Magnetization steps of spins 3/2 on a sawtooth ring of 5 triangles

All 10 sites have spin s = 3/2. H = Σ J Sᵢ·Sⱼ over 15 bonds:
J = 2 on 1–2, 1–10, 2–3, 3–4, 4–5, 5–6, 6–7, 7–8, 8–9, 9–10
J = 1 on 1–3, 1–9, 3–5, 5–7, 7–9
Bound the lowest energy E(S) of each total spin. With M the total Sᶻ, which M are provably the ground state's in H − hM?

Bounds on E(S) are rounded outwards (lower ones down, upper ones up). Gaps, steps and percentages come from the printed numbers.

The polarized state has E(15) = 10×4.5 + 5×2.25 = 56.25. A magnon Σ uᵢS⁻ᵢ lowers this by ε if εuᵢ = Σⱼ J sⱼ(uᵢ − uⱼ). Here Σⱼ J sⱼ is 9 on {1,3,5,7,9} and 6 on {2,4,6,8,10}, which leads to ε(ε − 12)⁵(ε² − (15/2)ε + 45/4)² = 0. The largest ε is 12 (5-fold). With each spin split into 2s spins 1/2, magnons are bosons whose hard cores and SᶻSᶻ repulsion (J > 0) only raise the energy, so E(15 − k) ≥ 56.25 − 12k, and ε is the saturation field. A mode with this ε has u = 2 on {1} and −1 on {2,10}, and 0 elsewhere. Another lives on {4,5,6}. No bond joins these sets, so the bound is attained for k ≤ 2, and M jumps by at least 2 at h = 12.

For S = 12, split H − 13.5M into solvable pieces, whose minima add up to a lower bound. S(A) sums the spins on the sites A, and a ⊗ b → c gives the sizes of two spins and of their sum. M′ is a piece's own M:
  S₁·S(2,10) − 4.5M′ is least at 3/2 ⊗ 3 → 7/2: 0 − 4.5×(7/2) = −15.75; likewise S₃·S(2,4), S₅·S(4,6), S₇·S(6,8) and S₉·S(8,10)
  0.5 S(1,2,3)² − 4.5M′ is least at spin 7/2: 0.5×15.75 − 4.5×(7/2) = −7.875; likewise S(1,9,10)², S(3,4,5)², S(5,6,7)² and S(7,8,9)²
Bonds in several pieces get their full J: 2×1 = 2 on 1–2 (and bonds equivalent by symmetry). The pieces' fields total 3×4.5 = 13.5 on every site. Subtract the squares' s(s+1) terms, 28.125. The sum is −5×15.75 − 5×7.875 − 28.125 = −146.25, so at M = S, E(S) ≥ −146.25 + 13.5S.

A moment bound minimizes ⟨H⟩ requiring only ⟨O†O⟩ ≥ 0 for spin polynomials O of a given degree (at degree 3, scalars and vectors on connected sites), and that S² acts as S(S+1) in the moments used. From degree 2 it also uses two facts about a sector's lowest state: ⟨[H, Sᵢ·Sⱼ×Sₖ]⟩ = 0, and ⟨[O, [H, O]]⟩ ≥ 0 for O = Σ c Sᵢ·Sⱼ. At S = 12 the sizes are 7 (<0.1 s), 128 (0.1 s) and 542 (0.6 s) moments. Certified bounds on E(S), with the pieces retuned for each S:
S | multiplets | magnons ≥ | pieces ≥ | degree 1 ≥ | degree 2 ≥ | degree 3 ≥ | trial ≤
14 | 9 | 44.250 | 42.750 | 27.749 | 43.429 | 43.993 | 44.250
13 | 45 | 32.250 | 29.250 | 16.549 | 31.417 | 31.925 | 32.250
12 | 165 | 20.250 | 15.750 | 6.149 | 20.215 | 20.660 | 20.870
11 | 485 | 8.250 | 4.250 | −3.451 | 9.826 | 10.332 | 10.847
10 | 1197 | −3.750 | −6.250 | −12.251 | 0.254 | 0.821 | 1.370
9 | 2553 | −15.750 | −16.750 | −20.251 | −8.499 | −7.883 | −7.377
8 | 4785 | −27.750 | −25.679 | −27.451 | −16.430 | −15.777 | −15.164
7 | 7965 | −39.750 | −33.750 | −33.851 | −23.533 | −22.852 | −22.208
6 | 11,845 | −51.750 | −41.250 | −39.451 | −29.800 | −29.097 | −28.461
5 | 15,753 | −63.750 | −47.750 | −44.251 | −35.218 | −34.507 | −33.913
4 | 18,657 | −75.750 | −53.050 | −48.251 | −39.764 | −39.075 | −38.526
3 | 19,425 | −87.750 | −56.250 | −51.451 | −43.413 | −42.783 | −42.265
2 | 17,225 | −99.750 | −56.250 | −53.851 | −46.127 | −45.596 | −45.148
1 | 11,925 | −111.750 | −56.250 | −55.451 | −47.878 | −47.469 | −47.216
0 | 4269 | −123.750 | −56.250 | −56.251 | −48.655 | −48.360 | −48.125

Relative to the spectrum's width, about 56.25 + 48.125 = 104.375, the worst gaps to the trial energies are 72% for magnons (at S = 0), 14% for pieces (at S = 4), 16% for degree 1 (at S = 14), 1.3% for degree 2 (at S = 6) and 0.62% for degree 3 (at S = 7).

M = S is lowest wherever its trial energy − hS is below the lower bound − hS′ of every other spin S′. That proves these steps below saturation:
  M = 0 between h = 0 and −47.469 + 48.125 = 0.656
  M = 1 between h = −47.216 + 48.36 = 1.144 and −45.596 + 47.216 = 1.62
  M = 2 between h = −45.148 + 47.469 = 2.321 and −42.783 + 45.148 = 2.365
  M = 12 between h = 20.87 − 10.332 = 10.538 and 32.25 − 20.87 = 11.38
  M = 13 between h = 32.25 − 20.66 = 11.59 and 44.25 − 32.25 = 12
The widest of these, at 4/5 of the full M, spans 7.0% of the saturation field. The table leaves M = 3, 4, 5, 6, 7, 8, 9, 10 and 11 undecided.